Density-matrix conditions for an open chain of 9 sites in the Hubbard model

The nine sites have one orbital each, and the eight bonds are 1–2–…–9. The Hamiltonian is H = −t Σ hᵢⱼ + U Σ nᵢ↑nᵢ↓, where hᵢⱼ = Σσ (c†ᵢσ cⱼσ + h.c.) hops along a bond. Here t = 1 and U = 6, so energies are in units of t.

We bound E₀, the lowest energy of this finite lattice model with nine electrons and any spin, by minimizing ⟨H⟩ under conditions that every two-electron density matrix obeys. The dual solutions are verified in interval arithmetic.

Bounds are rounded outwards (lower ones down, upper ones up). Gaps, gains and their percentages come from the printed numbers.

The one-electron levels are ±1.902, ±1.618, ±1.176, ±0.618 and 0, so nine free electrons leave an open shell, with one in the orbital at 0. The best determinant found gives E₀ ≤ −2.601 and a Lanczos vector of spin 1/2 over 15,876 determinants gives E₀ ≤ −3.474, a correlation energy of 0.873.

Averaged over spin rotations and the symmetry (1↔9, 2↔8, 3↔7, 4↔6), the one- and two-electron density matrices have 906 distinct entries, which fix ⟨H⟩ and are tied by ⟨Σnᵢ⟩ = 9 and ⟨c†c(Σnᵢ − 9)⟩ = 0. Condition D asks for ⟨A†A⟩ ≥ 0 for every combination A of products cc, which gives blocks of 45 singlet and 36 triplet pairs. Alone, it lets all 36 electron pairs take the ground state of two electrons with the one-body terms divided by 8. That energy is at least −0.4410 for a singlet and −0.4401 for a triplet, so E₀ ≥ 36×(−0.4410) = −15.8760. This puts 6.67 electrons in one orbital.

Q does the same for c†c†, and G for c†c less a constant, with 81 charge and 81 spin operators. T1 and T2 ask for ⟨A†A + AA†⟩ ≥ 0 with A made of ccc or of c†cc, in which three-electron terms cancel. Here their terms lie on at most two sites or on one of the 7 connected triples. Symmetry splits the blocks further.

conditions | largest block | seconds | E₀ ≥ | gap/correlation energy
DQ | 25 | 0.6 | −6.199 | 312%
DG | 41 | 1.2 | −3.942 | 54%
DQG | 41 | 1.5 | −3.895 | 48%
DQG + T1 | 43 | 2.0 | −3.714 | 27%
DQG + T2 terms within a bond | 41 | 1.9 | −3.869 | 45%
DQG + T2 terms on any two sites | 113 | 2.2 | −3.607 | 15%
DQG + T1 + T2 | 134 | 2.9 | −3.569 | 11%
DQG at Sᶻ = ½, without the spin average | 81 | 13 | −3.817 | 39%

The optima found violate the missing conditions by these lowest eigenvalues, for A with a unit vector of coefficients over distinct products of spin orbitals.

optimum | Q (singlet, triplet) | G (charge, spin) | T1 (spin ½, 3/2) | T2 (spin ½, 3/2)
D | −3.3, −3.3 | −12, −23 | −2.5, −1.3 | −10, −9.6
DQ | imposed | −0.72, −0.70 | −0.14, −0.091 | −0.75, −0.78
DG | −0.093, −0.015 | imposed | −0.034, −0.038 | −0.069, −0.070
DQG | imposed | imposed | −0.022, −0.026 | −0.064, −0.071
DQG + T1 | imposed | imposed | imposed | −0.051, −0.066

A most violated T2 operator at the DQG optimum has 0%, 98% and 2% of its weight on one, two and three sites. Of the 0.326 that T1 and T2 gain together, T1 alone brings 56% and T2 within bonds 8%. Taking one block out of DQG lowers its unrounded bound by 0.290 for G's spin block, 0.116 for G's charge block, 0.041 for D's singlets and 0.041 for Q's singlets, and by under 0.001 for D's triplets or Q's triplets. Some of the uncertified optimal moments compare with the symmetry-averaged trial state's as follows.

moment | DQ | DQG | all five | trial state
⟨n₁↑n₁↓⟩ | 0.033 | 0.036 | 0.039 | 0.038
⟨n₂↑n₂↓⟩ | 0.041 | 0.058 | 0.061 | 0.059
⟨n₃↑n₃↓⟩ | 0.036 | 0.055 | 0.057 | 0.055
⟨n₄↑n₄↓⟩ | 0.042 | 0.059 | 0.061 | 0.059
⟨n₅↑n₅↓⟩ | 0.038 | 0.055 | 0.059 | 0.056
⟨h₁₂⟩ | 1.345 | 0.925 | 0.951 | 0.970
⟨h₂₃⟩ | 0.757 | 0.763 | 0.688 | 0.639
⟨h₃₄⟩ | 1.088 | 0.854 | 0.840 | 0.830
⟨h₄₅⟩ | 0.942 | 0.812 | 0.783 | 0.741
⟨S₁·S₂⟩ | −1.401 | −0.537 | −0.529 | −0.553
⟨S₂·S₃⟩ | −0.570 | −0.356 | −0.298 | −0.269
⟨S₃·S₄⟩ | −1.000 | −0.441 | −0.412 | −0.422
⟨S₄·S₅⟩ | −0.786 | −0.403 | −0.362 | −0.350
natural occupation 4 | 1.710 | 1.414 | 1.409 | 1.394
natural occupation 5 | 1.000 | 1.000 | 0.999 | 1.000
natural occupation 6 | 0.290 | 0.586 | 0.591 | 0.606

As the electron number N varies, the first three rungs give these lower bounds.

N | best determinant | trial spin | E₀ ≤ | DQ | DG | DQG | last gap/correlation energy
5 | −5.386 | 1/2 | −6.286 | −7.294 | −6.538 | −6.504 | 24%
6 | −5.004 | 0 | −6.332 | −7.983 | −6.779 | −6.699 | 28%
7 | −4.301 | 1/2 | −5.800 | −8.181 | −6.640 | −6.443 | 43%
8 | −3.462 | 0 | −4.889 | −7.813 | −5.887 | −5.655 | 54%
9 | −2.601 | 1/2 | −3.474 | −6.199 | −3.942 | −3.895 | 48%
10 | 2.538 | 0 | 1.111 | −1.813 | −0.580 | 0.345 | 54%
11 | 7.699 | 1/2 | 6.200 | 3.819 | 3.597 | 5.557 | 43%